Where Temple's bound loses for ¹A₁, ³A₁ and ³B₂ in LiH₃⁴⁺ (centred triangle, R = 1.5 bohr)

Two electrons move in the continuum around fixed nuclei: Li, H(2) and H(3) form an equilateral triangle, at a distance R from H(1) at its centre, where R = 1.5. In atomic units Ĥ = h₁ + h₂ + 1/r₁₂, with h = −∇²/2 − 1/r_H(1) − 3/r_Li − 1/r_H(2) − 1/r_H(3). Energies omit the nuclear repulsion, 2·1/1.5 + 3/1.5 + 1/2.598 + 2·3/2.598 ≈ 6.028. The point group is C2v, with H(1) at (0, 0, −0.50), Li at (0, 0, 1.00), H(2) at (0, 1.30, −1.25) and H(3) at (0, −1.30, −1.25). In each of the sectors ¹A₁ (totally symmetric), ³A₁ and ³B₂ (transforming like y), the levels are E₀ ≤ E₁ ≤ …, with each multiplet counted once. How is a trial function's residual spread over kinetic energy, and what does weighting it gain?

Bounds are rounded outwards (lower ones and ρ down, upper ones up), and gaps and percentages come from the printed numbers. Gaps, w and w·m are rounded up, and shares of ‖r‖² down.

Certified lower bounds on the levels of h include −5.955 (1a₁), −3.444 (2a₁), −2.647 (1b₂), −2.246 (3a₁), −2.106 (4a₁), −2.106 (2b₂) and −1.391 (3b₂). Their sums bound the levels of Ĥ, as the repulsion is positive. Bazley's projection, 1/r₁₂ ≥ (Q r₁₂ Q)⁻¹ with Q spanned by the pairs of 33 orbitals, restores part of it:

sector | some low configurations without repulsion | Bazley's E₀ ≥ | Bazley's E₁ ≥
¹A₁ | (1a₁)² −11.910, 1a₁ 2a₁ −9.399, 1a₁ 3a₁ −8.201 | −10.363 | −8.734
³A₁ | 1a₁ 2a₁ −9.399, 1a₁ 3a₁ −8.201, 1a₁ 4a₁ −8.061 | −8.808 | −7.687
³B₂ | 1a₁ 1b₂ −8.602, 1a₁ 2b₂ −8.061, 1a₁ 3b₂ −7.346 | −8.079 | −7.489

For a normalized ψ of K symmetrized correlated Gaussians, λ = ⟨Ĥ⟩ is an upper bound and r = (Ĥ − λ)ψ is the residual. If λ < ρ ≤ E₁, then (Ĥ − E₀)(Ĥ − ρ) ≥ 0, which gives Temple's E₀ ≥ λ − ‖r‖²/(ρ − λ). Even with half its kinetic energy, h is certified to stay above −11.9. So with T the electrons' kinetic energy and any s > 0, Ĥ + c ≥ (T + s)/2 for c = 23.8 + s/2. Dividing the product by Ĥ + c discounts the residual's short wavelengths, and gives the weighted bound E₀ ≥ λ − μ(ρ + c)/(ρ − λ) for a certified μ ≥ 2⟨r|(T + s)⁻¹|r⟩. Both norms are rounded up far enough to cover the rounding of λ.

Both norms come from m(t) = ⟨r|exp(−tT)|r⟩, in which kinetic energies above about 1/t are damped: ‖r‖² = m(0), and μ must be at least 2∫exp(−st)m(t)dt over t > 0. That integrand is convex, so trapezoids overestimate it, and any μ ≥ Σ w·m will do. The weight w is exp(−st) times the lengths of the intervals beside t, with 2/s for the unbounded one. Each sector's first table has m for several bases, and that sum for the largest, all rounded up. Its second compares some smaller bases' gaps with their error, estimated by the height δ of their λ above the best one.

¹A₁ has ρ = −8.734, s = 5 and c = 26.3:

t | m, K = 16 | m, K = 64 | m, K = 256 | w | w·m
0 | 6.37 | 1.17 | 0.283 | 2.00×10⁻⁷ | 5.66×10⁻⁸
2×10⁻⁷ | not computed | not computed | 0.0317 | 1.00×10⁻⁶ | 3.17×10⁻⁸
1×10⁻⁶ | not computed | not computed | 0.00419 | 4.80×10⁻⁶ | 2.02×10⁻⁸
5×10⁻⁶ | not computed | 0.131 | 0.000846 | 1.90×10⁻⁵ | 1.61×10⁻⁸
2×10⁻⁵ | not computed | 0.0520 | 0.000319 | 9.50×10⁻⁵ | 3.04×10⁻⁸
0.0001 | 1.10 | 0.0163 | 0.000104 | 0.000480 | 5.00×10⁻⁸
0.0005 | 0.420 | 0.00471 | 3.66×10⁻⁵ | 0.00190 | 6.96×10⁻⁸
0.002 | 0.166 | 0.00158 | 1.50×10⁻⁵ | 0.00941 | 1.42×10⁻⁷
0.01 | 0.0360 | 0.000380 | 3.91×10⁻⁶ | 0.0457 | 1.79×10⁻⁷
0.05 | 0.00691 | 7.06×10⁻⁵ | 5.31×10⁻⁷ | 0.148 | 7.86×10⁻⁸
0.2 | 0.00135 | 1.15×10⁻⁵ | 5.61×10⁻⁸ | 0.203 | 1.14×10⁻⁸

The sum is at most 6.86×10⁻⁷. With μ = 6.86×10⁻⁷ and λ = −10.21535861 the gap is 6.86×10⁻⁷·17.566/1.48135861 ≤ 0.00000814, against Temple's 0.283/1.48135861 ≤ 0.192. So E₀ ∈ [−10.21536675, −10.21535861].

K | λ | δ | ‖r‖² | μ | Temple gap/δ | weighted gap/δ
2 | −10.001 | 0.214 | 35.5 | 0.408 | 131 | 26
4 | −10.152 | 0.0634 | 23.1 | 0.121 | 257 | 24
8 | −10.199 | 0.0164 | 13.4 | 0.0320 | 558 | 23
16 | −10.2125 | 0.00286 | 6.37 | 0.00648 | 1506 | 27
64 | −10.215330 | 2.86×10⁻⁵ | 1.17 | 7.50×10⁻⁵ | 27616 | 31

³A₁ has ρ = −7.687, s = 5 and c = 26.3:

t | m, K = 16 | m, K = 64 | m, K = 256 | w | w·m
0 | 6.80 | 1.39 | 0.289 | 1.00×10⁻⁶ | 2.89×10⁻⁷
1×10⁻⁶ | not computed | not computed | 0.0151 | 5.00×10⁻⁶ | 7.55×10⁻⁸
5×10⁻⁶ | not computed | not computed | 0.00444 | 1.90×10⁻⁵ | 8.44×10⁻⁸
2×10⁻⁵ | not computed | 0.160 | 0.00178 | 9.50×10⁻⁵ | 1.70×10⁻⁷
0.0001 | 2.10 | 0.0681 | 0.000608 | 0.000480 | 2.92×10⁻⁷
0.0005 | 0.709 | 0.0196 | 0.000208 | 0.00190 | 3.96×10⁻⁷
0.002 | 0.329 | 0.00671 | 8.67×10⁻⁵ | 0.00941 | 8.16×10⁻⁷
0.01 | 0.0884 | 0.00161 | 2.54×10⁻⁵ | 0.0457 | 1.17×10⁻⁶
0.05 | 0.0193 | 0.000312 | 4.21×10⁻⁶ | 0.148 | 6.24×10⁻⁷
0.2 | 0.00398 | 4.81×10⁻⁵ | 5.06×10⁻⁷ | 0.203 | 1.03×10⁻⁷

The sum is at most 4.02×10⁻⁶. With μ = 4.02×10⁻⁶ and λ = −8.7950899 the gap is 4.02×10⁻⁶·18.613/1.1080899 ≤ 0.0000676, against Temple's 0.289/1.1080899 ≤ 0.261. So E₀ ∈ [−8.7951575, −8.7950899].

K | λ | δ | ‖r‖² | μ | Temple gap/δ | weighted gap/δ
1 | −8.019 | 0.776 | 25.4 | 1.14 | 99 | 82
2 | −8.569 | 0.226 | 24.6 | 0.367 | 123 | 34
4 | −8.711 | 0.0841 | 17.4 | 0.120 | 202 | 26
8 | −8.764 | 0.0311 | 12.0 | 0.0534 | 358 | 30
32 | −8.7939 | 0.00119 | 3.13 | 0.00264 | 2376 | 37

³B₂ has ρ = −7.489, s = 5 and c = 26.3:

t | m, K = 16 | m, K = 64 | m, K = 256 | w | w·m
0 | 5.91 | 1.14 | 0.304 | 1.00×10⁻⁶ | 3.04×10⁻⁷
1×10⁻⁶ | not computed | not computed | 0.0164 | 5.00×10⁻⁶ | 8.20×10⁻⁸
5×10⁻⁶ | not computed | not computed | 0.00396 | 1.90×10⁻⁵ | 7.53×10⁻⁸
2×10⁻⁵ | not computed | 0.0986 | 0.00176 | 9.50×10⁻⁵ | 1.68×10⁻⁷
0.0001 | 1.63 | 0.0395 | 0.000706 | 0.000480 | 3.39×10⁻⁷
0.0005 | 0.559 | 0.0115 | 0.000276 | 0.00190 | 5.25×10⁻⁷
0.002 | 0.248 | 0.00414 | 0.000118 | 0.00941 | 1.12×10⁻⁶
0.01 | 0.0666 | 0.00119 | 3.64×10⁻⁵ | 0.0457 | 1.67×10⁻⁶
0.05 | 0.0171 | 0.000290 | 6.58×10⁻⁶ | 0.148 | 9.74×10⁻⁷
0.2 | 0.00296 | 5.18×10⁻⁵ | 9.11×10⁻⁷ | 0.203 | 1.85×10⁻⁷

The sum is at most 5.45×10⁻⁶. With μ = 5.45×10⁻⁶ and λ = −8.067669 the gap is 5.45×10⁻⁶·18.811/0.578669 ≤ 0.000178, against Temple's 0.304/0.578669 ≤ 0.526. So E₀ ∈ [−8.067847, −8.067669].

K | λ | δ | ‖r‖² | μ | Temple gap/δ | weighted gap/δ
2 | −7.837 | 0.231 | 23.6 | 0.352 | 294 | 82
4 | −7.985 | 0.0827 | 16.8 | 0.111 | 410 | 51
8 | −8.038 | 0.0297 | 9.66 | 0.0456 | 592 | 53

At most 2.72 m(t) of ‖r‖² can lie at kinetic energies T < 1/t, so the rest lies higher. That share is shown for the largest basis, using a lower bound on its ‖r‖². The table also gives the factors by which the error and the two norms fall as K grows, and the enclosure's width relative to the ionization energy (the ion's ground energy, from a separate trial function, less this level's upper bound: −5.953 + 10.215 = 4.262 for ¹A₁, −5.953 + 8.795 = 2.842 for ³A₁, −5.953 + 8.067 = 2.114 for ³B₂).

sector | share of ‖r‖² | K | δ falls by | μ by | ‖r‖² by | width | seconds for the largest basis
¹A₁ | 1 − 2.72·0.00419/0.282 ≥ 95% at T > 1000000 | 8 → 64 | 573 | 427 | 11 | 0.00019% | 100
³A₁ | 1 − 2.72·0.0151/0.288 ≥ 85% at T > 1000000 | 4 → 32 | 71 | 45 | 5.6 | 0.0024% | 110
³B₂ | 1 − 2.72·0.0164/0.303 ≥ 85% at T > 1000000 | 2 → 8 | 7.8 | 7.7 | 2.4 | 0.0084% | 110